Borromean windows of AAAAB and its parts, in soft-core wells

Particles move in the three-dimensional continuum at zero total momentum, with H = Σkᵢpᵢ² + gΣxᵢⱼ v(rᵢⱼ), p = −i∇ and v(r) = 6 exp(−(r/0.4)²) − exp(−r²). Here k = ħ²/2m is 1/3 for A and 1 for B, and x is 0 for AA and 1 for AB. Like particles are bosons. For AAB, AAAB and AAAAB, numbered as written, bound the critical g above which H has negative spectrum. Which can be bound while none of their parts is?

Bounds are rounded outwards (lower ones down, upper ones up), which can only narrow a proved window. The table's ratios come from the printed bounds, and are also rounded outwards.

Counting nodes at zero energy shows that p² + gv first binds at g₀ ∈ [4.928, 4.9281]. So a pair binds at g₀(kᵢ + kⱼ)/x, which is in [6.570, 6.571] for AB.
If the kinetic energy T is at least Σaᵢⱼpᵢⱼ², with each pᵢⱼ conjugate to rᵢⱼ, then H ≥ 0 for g ≤ g₀ min(a/x). The naive shares (kᵢ + kⱼ)/(number of bodies − 1) drop each pair's overall motion, and Hall and Post's (kᵢ + kⱼ)(mᵢ + mⱼ)/Σm do not. Better still, take a simplex with squared edges Dᵢⱼ, put (Dⱼₗ − Dᵢₗ)/2Dᵢⱼ of each spectator's pₗ into pᵢⱼ, match T whenever pᵢ = −pⱼ and the rest vanish, and tune D until a is nearly proportional to x. Shares and their equations are exact rationals, used unrounded, and decimals of a/x are rounded down. In the other direction, a trial state has negative energy above g = ⟨T⟩/⟨−Σxv⟩.

AAB. For AB, the naive a/x = 2/3 gives 3.285, and Hall and Post's 16/21 gives 3.754. Edges D₁₂ = 23 and D₁₃ = 21 give p₁₂ = (p₁ − p₂)/2 and p₁₃ = (p₁ − p₃)/2 − (1/21)p₂. Matching needs
a₁₂ + 0.5998 a₁₃ ≈ 0.6667
(1/4) a₁₂ + 1.2046 a₁₃ ≈ 1.333
so T ≈ 0.003225 p₁₂² + 1.106 (p₁₃² + p₂₃²). Now a/x ≥ 1.106, and nothing binds up to 5.450.

AAAB. For AB, the naive a/x = 4/9 gives 2.190, and Hall and Post's 8/15 gives 2.628. Edges D₁₂ = 29 and D₁₄ = 25 give p₁₂ = (p₁ − p₂)/2 and p₁₄ = (p₁ − p₄)/2 − (2/25)(p₂ + p₃). Matching needs
(3/2) a₁₂ + 0.6728 a₁₄ ≈ 0.6667
(1/2) a₁₂ + 1.3528 a₁₄ ≈ 1.333
so T ≈ 0.002836 (p₁₂² + p₁₃² + p₂₃²) + 0.9846 (p₁₄² + p₂₄² + p₃₄²). Now a/x ≥ 0.9845, and nothing binds up to 4.851.

AAAAB. For AB, the naive a/x = 1/3 gives 1.642, and Hall and Post's 16/39 gives 2.021. Edges D₁₂ = 23 and D₁₅ = 19 give p₁₂ = (p₁ − p₂)/2 and p₁₅ = (p₁ − p₅)/2 − (2/19)(p₂ + p₃ + p₄). Matching needs
2 a₁₂ + 0.7327 a₁₅ ≈ 0.6667
(3/4) a₁₂ + 1.4675 a₁₅ ≈ 1.333
so T ≈ 0.0005806 (p₁₂² + p₁₃² + p₁₄² + p₂₃² + p₂₄² + p₃₄²) + 0.9083 (p₁₅² + p₂₅² + p₃₅² + p₄₅²). Now a/x ≥ 0.9083, and nothing binds up to 4.476.

Sums of correlated Gaussians (their number and time in brackets) give upper bounds. The last column is the critical g relative to the g at which one of the cluster's pairs first binds, so it is at most 1.
cluster | critical g ≥ | ≤, small basis | ≤, large basis | ratio
AAB | 5.450 | 6.266 (8, 0.1 s) | 6.219 (32, 1.2 s) | [0.829, 0.947]
AAAB | 4.851 | 5.953 (6, 0.3 s) | 5.844 (28, 4.5 s) | [0.738, 0.890]
AAAAB | 4.476 | 5.581 (6, 1.1 s) | 5.541 (28, 34 s) | [0.681, 0.844]
AAB is bound with no bound part for 6.219 < g ≤ 6.570. AAAB has negative spectrum before any pair does, but AAB is only excluded up to 5.450, so which of them binds first is undecided. AAAAB has negative spectrum before any pair does, but AAAB is only excluded up to 4.851, so which of them binds first is undecided.